A particle in a floor plan of eight rectangles

· A B ·
C D E F
G · · ·
H · · ·

The columns are 3, 2, 1 and 1 wide, and the rows, from the top, 3, 4, 4 and 2 high. Bound the lowest eigenvalue λ of the continuum −∇² in the lettered region, with ψ = 0 on its walls. Which shared edges matter most to the lower bound?

Bounds are rounded outwards (lower ones down, upper ones up). Gaps, losses and percentages come from the printed bounds.

Enlarging the region lowers λ, so the enclosing 7×13 box gives λ ≥ π²(1/49 + 1/169) ≥ 0.2598. Rounding it into a disc of the same area 55 also lowers it (Faber–Krahn), so λ ≥ 2.4048²π/55 ≥ 0.3303. Along a wall-to-wall chord of length ℓ, the kinetic energy is at least π²/ℓ² per unit probability. Summed over the axis-parallel chords through a point, 1/ℓ² is 1/100 + 1/49 = 149/4900 in C; 1/49 + 1/49 = 2/49 in D and E; 1/49 + 1/16 = 65/784 in F; 1/100 + 1/9 = 109/900 in G and H; 1/49 + 1/9 = 58/441 in A and B. So λ ≥ 149π²/4900 ≥ 0.3001.

The inscribed 7×4 rectangle CDEF gives λ ≤ 65π²/784 ≤ 0.8183. A better trial state mixes the normalized ground states of three rectangles, each extended by zero: u₁ on CDEF (7×4, level 0.8183), u₂ on CGH (3×10, level 1.196) and u₃ on ABDE (3×7, level 1.299). Where they overlap, (∫uᵢuⱼ, ∫∇uᵢ·∇uⱼ) is (0.226, 0.0681) for u₁u₂; (0.501, 0.202) for u₁u₃. These are rounded to the safe side, and ψ = 10u₁ + 2u₂ + 3u₃ has ∫ψ² ≥ 152.1 and ∫|∇ψ|² ≤ 113.149, so λ ≤ 0.7440.

Hersch's method gives each shared edge its own number p, and adds p∫ψ² over that edge to the energy on one side and −p∫ψ² on the other, which changes nothing in total. Each rectangle then separates into intervals with these Robin coefficients at their ends (∞ at walls), and λ is at least the lowest rectangle's level. The table gives each interval's two coefficients and its ground state, with rounded constants and coordinates measured within the rectangle, and adds up the exact levels, each rounded down.

rectangle | x ends: ground state | y ends: ground state | level ≥
A | (∞, 0.63): sin(1.05x) | (−0.75, ∞): sinh(0.732(3−y)) | 1.112 − 0.536 = 0.576
B | (−0.63, ∞): sin(1.02(1−x)) | (−0.69, ∞): sinh(0.665(3−y)) | 1.031 − 0.443 = 0.588
C | (∞, −0.09): sin(0.459x) | (0.72, ∞): sin(0.610(4−y)) | 0.210 + 0.371 = 0.581
D | (0.09, 0.37): cos(0.446x − 0.20) | (∞, 0.75): sin(0.614y) | 0.198 + 0.376 = 0.574
E | (−0.37, 1.01): sin(0.468(1−x) + 0.43) | (∞, 0.69): sin(0.605y) | 0.218 + 0.366 = 0.584
F | (−1.01, ∞): sinh(0.173(1−x)) | (∞, ∞): sin(πy/4) | −0.031 + 0.616 = 0.585
G | (∞, ∞): sin(πx/3) | (0.8, −0.72): sinh(0.720y + 1.5) | 1.096 − 0.519 = 0.577
H | (∞, ∞): sin(πx/3) | (∞, −0.8): sinh(0.713y) | 1.096 − 0.508 = 0.588

Hence λ ≥ 0.574, set by D. Subdividing tightens this. Each row below uses the optimal p on its grid for the lower bound, and Rayleigh–Ritz with piecewise biquadratic functions for the upper one. Graded parts grow as 1:3:5:… from both ends.

parts per side | numbers p | functions | lower | upper | gap/upper | time
1 | 8 | 17 | 0.579 | 0.672 | 14% | 7 ms
2 equal | 48 | 97 | 0.610 | 0.661 | 7.7% | 10 ms
4 equal | 224 | 449 | 0.630 | 0.655 | 3.8% | 30 ms
8 equal | 960 | 1921 | 0.642 | 0.654 | 1.8% | 90 ms
8 graded | 960 | 1921 | 0.6468 | 0.6521 | 0.81% | 0.1 s
16 graded | 3968 | 7937 | 0.6503 | 0.6519 | 0.25% | 0.5 s

The certificate's 0.574 closes 76% of the gap between Faber–Krahn's 0.3303 and the upper bound 0.6519.

The undivided rectangles give 0.5793 with optimal p. Here one edge at a time is held at p = 0, a plain Neumann cut, and the others are re-optimized.

edge | size of its best p | λ ≥ | loss
E–F | 1.01 | 0.4591 | 0.1202
A–D | 0.75 | 0.4739 | 0.1054
C–G | 0.72 | 0.4901 | 0.0892
D–E | 0.38 | 0.4942 | 0.0851
C–D | 0.09 | 0.5392 | 0.0401
A–B | 0.63 | 0.5504 | 0.0289
B–E | 0.70 | 0.5623 | 0.0170
G–H | 0.81 | 0.5791 | 0.0002